A Schur complement for the Bose–Hubbard model on a star with three arms

The bonds ⟨ij⟩ are 1–2, 1–3, 1–4. N bosons have H = −Σ t(bᵢ†bⱼ + bⱼ†bᵢ) + Σ U nᵢ(nᵢ − 1)/2. Enclose the lowest eigenvalue E₀ for
  N = 4; t = 1; U = 8

Bounds, including intermediate ones, are rounded outwards (lower ones down, upper ones up). Percentages come from the rounded numbers as printed.

Use the symmetric wavefunction ψ of the N positions, labelled by the sites' occupations. A hop from a site with n bosons then carries a factor n. No off-diagonal element is positive, so by Perron–Frobenius some ground state is nonnegative and has every symmetry. Up to the site permutations (2 3 4) and (2 3), the amplitudes (with their weights) are ψ₁ on 4000 (1), ψ₂ on 3100 (12), ψ₃ on 2200 (18), ψ₄ on 2110 (36), ψ₅ on 1300 (12), ψ₆ on 1210 (72), ψ₇ on 1111 (24), ψ₈ on 0400 (3), ψ₉ on 0310 (24), ψ₁₀ on 0220 (18), ψ₁₁ on 0211 (36). The weight w counts the configurations that share an amplitude, times N!/Π nᵢ!. H is symmetric for the squared norm Σ wψ², and ⟨H⟩ = Σ wψ(Hψ)/Σ wψ². On the amplitudes, H acts as
  (Hψ)₁ = 48ψ₁ − 12ψ₂
  (Hψ)₂ = −ψ₁ + 24ψ₂ − 3ψ₃ − 6ψ₄
  (Hψ)₃ = −2ψ₂ + 16ψ₃ − 2ψ₅ − 4ψ₆
  (Hψ)₄ = −2ψ₂ + 8ψ₄ − 4ψ₆ − 2ψ₇
  (Hψ)₅ = −3ψ₃ + 24ψ₅ − ψ₈ − 2ψ₉
  (Hψ)₆ = −ψ₃ − 2ψ₄ + 8ψ₆ − ψ₉ − ψ₁₀ − ψ₁₁
  (Hψ)₇ = −3ψ₄ − 3ψ₁₁
  (Hψ)₈ = −4ψ₅ + 48ψ₈
  (Hψ)₉ = −ψ₅ − 3ψ₆ + 24ψ₉
  (Hψ)₁₀ = −4ψ₆ + 16ψ₁₀
  (Hψ)₁₁ = −2ψ₆ − 2ψ₇ + 8ψ₁₁

Single out ψ₇, which has the lowest diagonal entry. Call its index a, and write Hₐₖ for the coefficient of ψₖ in (Hψ)ₐ. The block Q of the other amplitudes has no positive off-diagonal element. So for any positive vector u, it exceeds the diagonal matrix of the ratios dₖ = (Qu)ₖ/uₖ by a sum of squares. Eliminating those amplitudes then proves H ≥ E, if E is below every dₖ and Σₖ HₐₖHₖₐ/(dₖ − E) ≤ Hₐₐ − E. With u = (1, …, 1) the ratios are 36, 14, 8, 2, 18, 2, 44, 20, 12, 6, and E = −2.18 passes:
  6/(2 + 2.18) + 6/(6 + 2.18) ≤ 2.1690 ≤ 2.18.

With u = (1, 2, 1, 4, 1, 2, 1, 1, 1, 3) the ratios are 24, 10, 2, 5, 18, 1, 44, 17, 8, 20/3, and E = −1.63 passes:
  6/(5 + 1.63) + 6/(20/3 + 1.63) ≤ 1.6282 ≤ 1.63.

For an upper bound, ψ = (0, 2, 1, 8, 0, 3, 30, 0, 0, 1, 7) has Hψ = (−24, −3, 0, −12, −3, −1, −45, 0, −9, 4, −10) and ⟨H⟩ = (−72 − 3456 − 216 − 32400 + 72 − 2520)/(48 + 18 + 2304 + 648 + 21600 + 18 + 1764) = −402/275 ≤ −1.4618. Second-order perturbation theory, Hₐₐ − Σₖ HₐₖHₖₐ/(Hₖₖ − Hₐₐ), gives −3/4 − 3/4 = −1.5, within the bounds.

Hence −1.63 ≤ E₀ ≤ −1.4618, a gap of 12% of the trial energy's depth below the best unsymmetrized configuration (at 0). Numerically (uncertified) E₀ ≈ −1.4707, so the lower bound has 95% of the slack.